Which of these steps are valid? Checking proposed lower bounds for the ⁵P energy of Ge²⁸⁺

In Ge²⁸⁺, N = 4 electrons move around a fixed nucleus of charge Z = 32. In atomic units their nonrelativistic Hamiltonian is H = Σ h_i + Σ 1/r_ij, with h = −½∇² − Z/r and the second sum over the 6 pairs. We bound E, the lowest energy with total spin S = 2, orbital angular momentum L = 1 and even parity, in the continuum and not just in a basis set. H conserves those and the z components of S and L, so we fix them all. States and levels of H always mean those of this sector. Working is shown rounded, but the final bounds have been verified in interval arithmetic from the exact integrals. Bounds on E are rounded outwards, and other bounds may be too. Some working uses unrounded values, so its last digits may not match, and a number printed as zero may only be small.

Shells and pairs
The levels of h are −Z²/2n², which is −512 for the K shell (1s) and −128 for the L shell (2s and 2p). Call everything orthogonal to them external, or X. There h ≥ −Z²/18 = −56.89. All the spins are parallel, so the K shell holds at most one electron. The lowest occupation of the shells is KL³, with a one-electron energy of −(7/8)Z² = −896. Its only ⁵P term comes from the configuration 1s 2s 2p². Call it Φ. Here are the hydrogenic pair states, with the mean number of pairs that Φ has in each.
pair | number | ⟨r₁₂⟩ | ⟨1/r₁₂⟩
1s2s ³S | 1 | 0.1957 | 6.014
1s2p ³P° | 2 | 0.1682 | 7.223
2s2p ³P° | 2 | 0.2783 | 4.250
2p² ³P | 1 | 0.2256 | 5.250

The upper bound
Summed over the pairs, the repulsion is 6.014 + 2·7.223 + 2·4.250 + 5.250 = 34.21, so the hydrogenic state has the energy −861.79. With Z − q in place of Z in its orbitals, it has −(7/8)(Z² − q²) + 1.069(Z − q). That is least at q = 0.611, and gives E ≤ −862.11. Hydrogenic orbitals with the separate charges 32 for 1s, 31.3 for 2s and 30.6 for 2p, made orthogonal in order of n, give E ≤ −862.37.

A valid lower bound to start from
Bazley's inequality says that 1/r₁₂ ≥ Π(Π r₁₂ Π)⁻¹Π for any projector Π on pair states. For each pair we may choose Π according to where the other electrons are, since that commutes with everything that acts on the pair. Take Π to project on the KL or LL pair states, whichever makes the number of K electrons 1, and Π = 0 if neither does. The resulting Hamiltonian conserves the occupation of the shells. With one K electron, each pair within the K and L shells keeps a repulsion of 1/⟨r₁₂⟩. All other pairs keep nothing.

Φ keeps a repulsion of 5.111 + 2·5.946 + 2·3.593 + 4.433 = 28.62, which gives an energy of −867.38. Each other occupation that occurs in the sector has a floor under its energy.
occupation | one-electron energy ≥ | lowest term | repulsion kept | floor
KL²X | −824.89 | 1s 2s 2p ⁴P° | 14.65 | −810.24
KLX² | −753.78 | 1s 2s ³S | 5.11 | −748.67
Of the remaining occupations that symmetry doesn't rule out, KX³ has the lowest floor, −682.67.
So −867.38 ≤ E ≤ −862.37. Here, as exercises, are some proposals for other steps that a proof might take. We set them knowing the answers, and any of them may be wrong on purpose. An operator inequality has to hold in every state, so one test function can refute it, but only an argument can confirm it.

Proposal 1
Turn a pair term into a one-electron term. If there are n 2p electrons, the number of pairs among them is at least 2n − 3.
Check: There are n(n − 1)/2 pairs. In Φ that is 1, against 1. Completing the square for any real n would need the constant 2.5²/2 = 3.125. But n is a whole number, and 2n − n(n − 1)/2 is then at most 3, which it reaches at n = 2. So the step is valid.

Proposal 2
Let each K electron screen the others like a point charge of 0.9. That is, for a pair with exactly one electron in the 1s orbital, take the mean of 1/r₁₂ to be at least 0.9 times the other electron's mean of 1/r.
Check: An L electron has ⟨1/r⟩ = Z/4. So the KL pairs of Φ would need a repulsion of at least 21.6, and have 6.014 + 2·7.223 = 20.5. So the step is false, even in Φ. No positive charge would do, since an electron close to the nucleus has any large 1/r, while the potential of the 1s cloud never exceeds 32.

Proposal 3
Give both ψ = 2s2p ³P° and the excited pair ψ′ = 2s3p ³P° some repulsion, with 1/r₁₂ ≥ 3.47|ψ⟩⟨ψ| + 1.3|ψ′⟩⟨ψ′|.
Check: The mean distances are 0.2783 and 0.4403, whose inverses are 3.59 and 2.27, so each term would be valid alone. But the two states have the same symmetry, and r₁₂ has an element of size 0.0512 between them. The sum is valid exactly if the 2 × 2 matrix of r₁₂ is at most diag(1/3.47, 1/1.3). The diagonal margins are 0.00986 and 0.329, and their geometric mean, 0.0570, has to be at least that element. So the step is valid. The second coefficient could go up to 1.41.

Proposal 4
Let the pair state ψ = 2p² ³P keep more, at the price of an attraction in every other pair state: 1/r₁₂ ≥ 4.98|ψ⟩⟨ψ| − κ(1 − |ψ⟩⟨ψ|), with κ = 20.
Check: This gives up 5.250 − 4.98 = 0.270 in ψ. Test it on f = [1 + c(r₁₂ − ⟨r₁₂⟩)]ψ, which keeps the electrons further apart and has ⟨ψ|f⟩ = 1. With u = ⟨r₁₂⟩⟨1/r₁₂⟩ − 1 = 0.184, its repulsion is ⟨1/r₁₂⟩ − 2cu + c²u⟨r₁₂⟩, and its weight outside ψ is c² times the variance of r₁₂, which is 0.00770. At the worst c, 0.942, we find that ψ must give up at least 0.184²/(0.184·0.226 + 20·0.00770) = 0.174. The step passes that test, but a test is no proof. For a sufficient condition, the Schur complement shows that it is enough to give up 1/(1/Δ + κ/σ²), where Δ = ⟨1/r₁₂⟩ − 1/⟨r₁₂⟩ = 0.817 and σ² = 6.57 is the variance of 1/r₁₂. That comes to 0.234, so the step is valid.

Proposal 5
For the pair state ψ = 1s2p ³P°, use 1/r₁₂ ≥ w|ψ⟩⟨ψ| with w = ⟨1/r₁₂⟩⟨r₁₂⟩²/⟨r₁₂²⟩.
Check: Here w = 7.223·0.1682²/0.03331 = 6.13. The sharpest test is the function f = r₁₂ψ, for which the left side is ⟨f|1/r₁₂|f⟩ = ⟨r₁₂⟩ = 0.168 and the right side is w⟨r₁₂⟩² = 0.173. So the step is false. The most that ψ can keep this way is 1/0.1682 = 5.95.

Proposal 6
Suppose that an outer electron feels the screening potential 3/(r + 0.07). Make its levels exactly solvable, with 3/(r + 0.07) ≥ 2.4/r − 0.017/r².
Check: Multiplied by r²(r + 0.07), this says that 0.600r² − 0.151r + 0.00119 ≥ 0. That needs 0.151 to be at most 2√(0.600·0.00119) = 0.0534. So the step is false. At r = 0.126 the two sides are 15.3 and 18.0.